Stretching zero-point energy of 2,2-dimethyloxirane

Consider the 8 bonds to hydrogen of 2,2-dimethyloxirane (SMILES CC1(C)CO1), leaving out all other motion: 1 and 2 are C–H (1.103 Å, a = 1.94 Å⁻¹); 3 and 4 are C–H (1.102 Å, a = 1.93 Å⁻¹); 5 and 6 are C–H (1.100 Å, a = 1.93 Å⁻¹); 7 and 8 are C–H (1.099 Å, a = 1.95 Å⁻¹). With Δrᵢ a bond's extension and aᵢ its Morse parameter, let xᵢ = aᵢΔrᵢ ∈ ℝ, pᵢ = −i∂/∂xᵢ and yᵢ = 1 − exp(−xᵢ). Wilson's kinetic matrix and B3LYP/def2-SVP force constants, rounded and without couplings under 0.4%, give symmetric matrices g and f. In cm⁻¹, H = p·gp + y·fy, with

p·gp = 68.2(p₁² + p₂²) + 67.5(p₃² + p₄² + p₅² + p₆²) + 68.9(p₇² + p₈²) − 3.2(p₁p₃ + p₂p₄) − 3.3(p₁p₅ + p₂p₆) − 3.4(p₃p₅ + p₄p₆) − 4.5p₇p₈,
y·fy = 35100(y₁² + y₂²) + 35500(y₃² + y₄²) + 36200(y₅² + y₆²) + 35300(y₇² + y₈²) + 350(y₁y₃ + y₂y₄) + 290(y₁y₅ + y₂y₆) + 420y₇y₈.

Bound its lowest eigenvalue E. All claims are about this model, not about experiment.

Bounds, including any figure marked "at least", are rounded outwards (lower ones down, upper ones up); within lower bounds, ε and d·η/2 are rounded up, and the bonds' energies down. The percentages below come from the printed numbers.

Uncoupled, each bond would be a Morse oscillator with energy √(gᵢᵢfᵢᵢ) − gᵢᵢ/4, in all 2·1530.147 + 2·1531.108 + 2·1546.295 + 2·1542.317 = 12299.734. Since |2gᵢⱼpᵢpⱼ| ≤ ε(gᵢᵢpᵢ² + gⱼⱼpⱼ²) for ε = |gᵢⱼ|/√(gᵢᵢgⱼⱼ), and likewise for f, paying for the cross terms leaves the shares (0.951, 0.951, 0.95, 0.95, 0.949, 0.949, 0.967, 0.967) of the gᵢᵢ and (0.99, 0.99, 0.995, 0.995, 0.995, 0.995, 0.994, 0.994) of the fᵢᵢ. So E ≥ 2·1485.03 + 2·1488.97 + 2·1502.96 + 2·1512.32 = 11978.56, and with one quantum in bond 1 the next level is at least 14851.35.

Completing a square with any vector field F(x) gives p·gp ≥ div F − F·g⁻¹F. Take F = N(y − η) for a matrix N with diagonal d, so that div F = Σdᵢ(1 − yᵢ), and put η = f⁻¹d/2. What remains is a quadratic form, and

E ≥ tr N − d·η/2 whenever f − Nᵀg⁻¹N ⪰ 0.

For N = diag(1516.4, 1516.4, 1513.4, 1513.4, 1527.2, 1527.2, 1538.4, 1538.4) that matrix has the pivots 1340, 1340, 1220, 1220, 3.45, 3.45, 914, 2.01, and E ≥ 12190.8 − 129.98. The choice N = √(gf) makes the matrix vanish. Its trace is half the sum of the harmonic frequencies 3036.8, 3036.8, 3076.8, 3122.9, 3122.9, 3155.2, 3155.2, 3160.2, which before their rounding is at least 12433.431. It has d = (1546.88, 1546.88, 1547.70, 1547.70, 1562.89, 1562.89, 1559.25, 1559.25) and η = (0.0218, 0.0218, 0.0217, 0.0217, 0.0215, 0.0215, 0.0220, 0.0220), whose unrounded values give d·η/2 ≤ 135.187.

From above, take the product of exp(−bᵢ(1 − mᵢ)xᵢ + bᵢyᵢ), with b = (22.69, 22.69, 22.93, 22.93, 23.16, 23.16, 22.63, 22.63) and means ⟨y⟩ = m = (0.0218, 0.0218, 0.0217, 0.0217, 0.0215, 0.0215, 0.022, 0.022). Its energy is 6082.51 (kinetic) + 6082.80 (variances) + 135.24 (m·fm). Ritz's method multiplies it by polynomials in y. Each distance below is to the best opposite bound, 12298.262352 or 12298.262354, relative to the anharmonic correction 135.187.

method | bound | distance | time
N diagonal | ≥ 12060.82 | 176% | 20 ms
N on bonds that meet (22 entries) | ≥ 12298.244 | 0.014% | 30 ms
N full (64 entries) | ≥ 12298.244 | 0.014% | 10 ms
degree 0 (1 function) | ≤ 12300.6 | 1.7% | 40 ms
degree 2 (45 functions) | ≤ 12298.298 | 0.026% | 50 ms
degree 4 (495 functions) | ≤ 12298.262415 | 4.7×10⁻⁵% | 60 ms
degree 6 (3003 functions) | ≤ 12298.262354 | 1.5×10⁻⁶% | 200 ms

Temple's inequality, with the variance 0.003663 at degree 6 and the next level's bound 14851.35, gives E ≥ 12298.262352. That beats the full N. So 12298.262352 ≤ E ≤ 12298.262354 for 2,2-dimethyloxirane, and the uncoupled value is too high by at least 1.4.

Forcing some entries of N to zero, and maximizing its trace again, shows what the 5 kinds of pair with the largest |NᵢⱼNⱼᵢ| are worth; the loss is the fall in the lower bound. Couplings are relative to the geometric mean of the diagonal, and the correlation of the y's is the Ritz state's.

pairs | bonds | in g | in f | correlation | loss
(7,8) | C–H, C–H | −0.033 | 0.006 | −0.019 | 41
(3,5) (4,6) | C–H, C–H | −0.025 | 0 | −0.013 | 77
(1,5) (2,6) | C–H, C–H | −0.024 | 0.004 | −0.014 | 62
(1,3) (2,4) | C–H, C–H | −0.024 | 0.005 | −0.014 | 57
(3,6) (4,5) | C–H, C–H | 0 | 0 | 0.000 | <0.3

For other masses, recalculate the full N, and the Ritz value at degree 6 with b and m adapted to the new g. A deuteron on bond 1 makes g₁₁ = 36.75 and 11894.297 ≤ E ≤ 11894.316. A deuteron on bond 3 makes g₃₃ = 36.37 and 11894.002 ≤ E ≤ 11894.022. A deuteron on bond 5 makes g₅₅ = 36.37 and 11889.964 ≤ E ≤ 11889.983. A deuteron on bond 7 makes g₇₇ = 37.12 and 11891.037 ≤ E ≤ 11891.056. In this model deuterium therefore prefers bond 5 (C–H), by at least 1.0 cm⁻¹.

Gaps and ratios use the printed bounds unless stated. Intermediate decimals and uncertified values are each rounded from full precision. The final lower bound is from Temple's inequality.